An image state outside a dielectric in a pressing field

The image charge is 0.5, and its plane lies β = 3 behind the wall, so v = 0.125/(z + 3). In atomic units H = −½ d²/dz² + V on the continuum z > 0, with a hard wall at 0 and V = −v + 0.01z. Enclose E, the lowest level.

Bounds are rounded outwards (lower ones down, upper ones up), and coefficients so as to lower each tangent and raise the parabola. Gaps and percentages come from the printed numbers.

Near 0, v ≈ 1/24 − (1/72)z, and far out v ≈ 0.125/z − 0.375/z². Since V ≥ −0.125/z, the Coulomb level with no nodes, n = 1, gives E ≥ −0.125²/(2·1²) = −1/128. V is convex in 1/z, so it lies above its tangent at z = 4.3, 0.0789 − 0.2283/z. Hence E ≥ 0.0789 − 0.2283²/(2·1²) ≥ 0.0528. V is concave in z², so it lies below the parabola 0.01012 + 0.001002z² that touches at z = 5.8. Its frequency is ω = √0.002004, so E ≤ 0.01012 + 1.5ω ≤ 0.07727.

The positive function ψ = z (z + 16)^(14.4) exp(−0.92z) has
  Hψ/ψ = V − 0.4232 + 0.02/z + 14.148/(z + 16) − 96.48/(z + 16)².
Interval arithmetic shows that this exceeds 0.0696 everywhere, so by Barta's theorem E does too.
Some values, each from the unrounded v:
z | z·v | V | tangent | parabola | Hψ/ψ
0.2 | 0.00781 | −0.0371 | −1.06 | 0.0102 | 0.145
0.5 | 0.0179 | −0.0307 | −0.378 | 0.0104 | 0.0892
1 | 0.0313 | −0.0213 | −0.149 | 0.0111 | 0.0739
3 | 0.0625 | 0.00917 | 0.00280 | 0.0191 | 0.0700
4 | 0.0714 | 0.0221 | 0.0218 | 0.0262 | 0.0701
5 | 0.0781 | 0.0344 | 0.0332 | 0.0352 | 0.0701
8 | 0.0909 | 0.0686 | 0.0504 | 0.0742 | 0.0699
10 | 0.0962 | 0.0904 | 0.0561 | 0.110 | 0.0706
30 | 0.114 | 0.296 | 0.0713 | 0.912 | 0.136

Temple's E ≥ ⟨H⟩ − variance/(ρ − ⟨H⟩) needs a floor ρ under all but one level. The tangent at z = 7, with n = 2, gives 0.1362 − 0.5513²/(2·2²) ≥ 0.0982. Counting nodes in a staircase below V gives ρ = 0.1376. The trial φ = z (1 + 0.37z)exp(−0.37z) has Hφ = z (0.20535 − 0.0253265z)exp(−0.37z) + Vφ, so ⟨H⟩ ≈ 0.029336 − 0.015825 + 0.057915 = 0.071426, the first term being kinetic, with variance 1.62e-4. Subtracting 1.62e-4/0.0662 gives E ≥ 0.0689.

Lehmann's and Ritz's bounds from z (1 + αz)exp(−αz), with a geometric sequence of α chosen afresh in each row. The moments (uncertified) are Ritz's, and the variance is that of the mixture with the highest Temple bound. Gaps are relative to the last ⟨v⟩.
functions | first α | ratio | ⟨z⟩ | ⟨v⟩ | variance | lower | upper | gap/⟨v⟩ | seconds, given the α
1 | 0.37 | – | 5.79 | 0.0158 | 1.6e-4 | 0.0689 | 0.0715 | 0.16 | 0.01
2 | 0.46 | 1.2 | 5.53 | 0.0161 | 2.5e-5 | 0.07007 | 0.07044 | 0.023 | 0.01
3 | 0.33 | 1.2 | 5.48 | 0.0161 | 2.4e-5 | 0.07022 | 0.07034 | 0.0075 | 0.02
5 | 0.4 | 1.2 | 5.45 | 0.0161 | 3.2e-6 | 0.0702722 | 0.0702772 | 3.1e-4 | 0.02
8 | 0.3 | 1.2 | 5.45 | 0.0161 | 2.7e-8 | 0.07027452 | 0.07027482 | 1.9e-5 | 0.03
12 | 0.2 | 1.2 | 5.45 | 0.0161 | 7.2e-11 | 0.0702747808 | 0.0702747819 | 6.8e-8 | 0.05

So 0.0702747808 ≤ E ≤ 0.0702747819. Half of the variance comes from z < 6.0 with one function, and from z < 14 with 12. Relative to ⟨v⟩, the earlier lower bounds fall short of the best upper one by 485% (Coulomb), 109% (tangent) and 4.2% (Barta).

Varying β:
β | tangent | parabola | lower | upper
1.05 | 0.04644 | 0.0731 | 0.063629 | 0.063631
2.1 | 0.0503 | 0.07562 | 0.067876 | 0.067878
3 | 0.0528 | 0.07727 | 0.070274 | 0.070275
4.2 | 0.0551 | 0.07895 | 0.072560 | 0.072562
8.4 | 0.0598 | 0.08258 | 0.076978 | 0.076981